Testing a local energy checked on a grid for a linear-plus-quadratic potential in three dimensions

(a) A particle in three dimensions has H = −∇² + V with V = 4r² + r/2 (ħ²/2m = 1). E₀ is its lowest energy. The ground state has no node, so work among radial states. Here ∇²ψ = ψ″ + 2ψ′/r, with weight r². Let C be the least value of Hξ/ξ at r = 1/2, 1 and 2, where ξ > 0 has −ξ′/ξ = 2r. Prove or refute the claim E₀ ≥ C.
(b) A particle in three dimensions has H = −∇² + V with V = 4r² + r/2 (ħ²/2m = 1). E₀ is its lowest energy with angular momentum ℓ = 2. Writing ψ = r²Yf(r), with Y a spherical harmonic, makes f a radial function in 7 dimensions, with ∇²f = f″ + 6f′/r and weight r⁶. Let C be the least value of Hξ/ξ at r = 1/2, 1 and 2, where ξ > 0 stands for f and has −ξ′/ξ = 2r. Prove or refute the claim E₀ ≥ C.
(c) A particle in three dimensions has H = −∇² + V with V = 4r² + r/2 (ħ²/2m = 1). E₀ is its lowest energy with angular momentum ℓ = 3. Writing ψ = r³Yf(r), with Y a spherical harmonic, makes f a radial function in 9 dimensions, with ∇²f = f″ + 8f′/r and weight r⁸. Let C be the least value of Hξ/ξ at r = 1/2, 1 and 2, where ξ > 0 stands for f and has −ξ′/ξ = 3. Prove or refute the claim E₀ ≥ C.

Bounds are rounded outwards (lower ones down, upper ones up). Gaps and percentages come from the rounded numbers as printed.

(a) The local energy is 4r² + r/2 + 6 − 4r² = r/2 + 6, with the values
  r = 1/2: 1/4 + 6 = 25/4
  r = 1: 1/2 + 6 = 13/2
  r = 2: 1 + 6 = 7
so C = 25/4 = 6.25. But as r → 0 it tends to 6, which is lower, so Barta's inequality with ξ does not give C.

For real W(r), integrating ‖ψ′ + Wψ‖² by parts gives H = A†A + U, with A = d/dr + W and U = V + div W − W², where div W = W′ + 2W/r (it is enough to treat ψ that vanish near r = 0). As A†A ≥ 0, E₀ ≥ inf U, and a number lies under U if the difference can be written with no negative term. With W = br + a, U = (4 − b²)r² + (1/2 − 2ab)r + 3b − a² + 2a/r, and inf U is largest near a = 0.0612 and b = 2.00. For W = 2r + 1/15,
  div W = 6 + 2/(15r) and W² = 4r² + 4r/15 + 1/225
  U = 7r/30 + 1349/225 + 2/(15r)
  r(U − 317/50) = 7r²/30 − 31r/90 + 2/15 = (7/30)(r − 31/42)² + 47/7560 ≥ 0
so E₀ ≥ 317/50 = 6.34. That exceeds C, so the claim is true here.

Upper bound. The mean energy of any trial state is at least E₀. The state ψ = e^(−a²r²/2) has ⟨rⁿ⁺²⟩/⟨rⁿ⟩ = (n + 3)/(2a²) and ⟨r⟩ = 2/(√π·a), and kinetic energy 3a²/2. So ⟨H⟩ = 3a²/2 + 6/a² + 1/(√π·a), which has a minimum near a = 1.44, and a = 23/16 gives E₀ ≤ 1587/512 + 1536/529 + 16/(23√π) < 6.39569.

So 6.34000 ≤ E₀ ≤ 6.39569, a gap of 0.87% of the zero-point energy. Numerically (uncertified) E₀ ≈ 6.395587. On the same scale the lower bound misses it by 0.87%, and the upper by 0.0016%. C = 6.25 lies below the numerical E₀ by 2.3% of that scale.

(b) The local energy is 4r² + r/2 + 14 − 4r² = r/2 + 14, with the values
  r = 1/2: 1/4 + 14 = 57/4
  r = 1: 1/2 + 14 = 29/2
  r = 2: 1 + 14 = 15
so C = 57/4 = 14.25. But as r → 0 it tends to 14, which is lower, so Barta's inequality with ξ does not give C.

For real W(r), integrating ‖f′ + Wf‖² by parts gives H = A†A + U, with A = d/dr + W and U = V + div W − W², where div W = W′ + 6W/r (it is enough to treat f that vanish near r = 0). With W = br + a, U = (4 − b²)r² + (1/2 − 2ab)r + 7b − a² + 6a/r, and inf U is largest near a = 0.0617 and b = 2.00. For W = 2r + 1/20,
  div W = 14 + 3/(10r) and W² = 4r² + r/5 + 1/400
  U = 3r/10 + 5599/400 + 3/(10r)
  r(U − 5839/400) = 3r²/10 − 3r/5 + 3/10 = (3/10)(r − 1)² ≥ 0
so E₀ ≥ 5839/400 = 14.5975. That exceeds C, so the claim is true here.

Upper bound. The state f = e^(−a²r²/2) has ⟨rⁿ⁺²⟩/⟨rⁿ⟩ = (n + 7)/(2a²) and ⟨r⟩ = 16/(5√π·a), and kinetic energy 7a²/2. So ⟨H⟩ = 7a²/2 + 14/a² + 8/(5√π·a), which has a minimum near a = 1.43, and a = 43/30 gives E₀ ≤ 12943/1800 + 12600/1849 + 48/(43√π) < 14.63485.

So 14.59750 ≤ E₀ ≤ 14.63485, a gap of 0.26% of the height above the bottom of the well. Numerically (uncertified) E₀ ≈ 14.634657. On the same scale the lower bound misses it by 0.25%, and the upper by 0.0013%. C = 14.25 lies below the numerical E₀ by 2.6% of that scale.

(c) The local energy is 4r² + r/2 + 24/r − 9, with the values
  r = 1/2: 1 + 1/4 − 9 + 48 = 161/4
  r = 1: 4 + 1/2 − 9 + 24 = 39/2
  r = 2: 16 + 1 − 9 + 12 = 20
so C = 39/2 = 19.5. But at r = 3/2 it is 9 + 3/4 − 9 + 16 = 67/4, which is lower, so Barta's inequality with ξ does not give C.

The state f = e^(−a²r²/2) has ⟨rⁿ⁺²⟩/⟨rⁿ⟩ = (n + 9)/(2a²) and ⟨r⟩ = 128/(35√π·a), and kinetic energy 9a²/2. So ⟨H⟩ = 9a²/2 + 18/a² + 64/(35√π·a), which has a minimum near a = 1.43, and a = 3/2 gives E₀ ≤ 81/8 + 8 + 128/(105√π) < 18.813. That is less than C, so the claim is false.

A valid lower bound. For real W(r), integrating ‖f′ + Wf‖² by parts gives H = A†A + U, with A = d/dr + W and U = V + div W − W², where div W = W′ + 8W/r (it is enough to treat f that vanish near r = 0). With W = br + a, U = (4 − b²)r² + (1/2 − 2ab)r + 9b − a² + 8a/r, and inf U is largest near a = 0.0618 and b = 2.00. For W = 2r + 1/15,
  div W = 18 + 8/(15r) and W² = 4r² + 4r/15 + 1/225
  U = 7r/30 + 4049/225 + 8/(15r)
  r(U − 187/10) = 7r²/30 − 317r/450 + 8/15 = (7/30)(r − 317/210)² + 311/189000 ≥ 0
so E₀ ≥ 187/10 = 18.7.

So 18.700 ≤ E₀ ≤ 18.813, a gap of 0.60% of the height above the bottom of the well. Numerically (uncertified) E₀ ≈ 18.7258. On the same scale the lower bound misses it by 0.14%, and the upper by 0.47%. C = 19.5 lies above the numerical E₀ by 4.1% of that scale.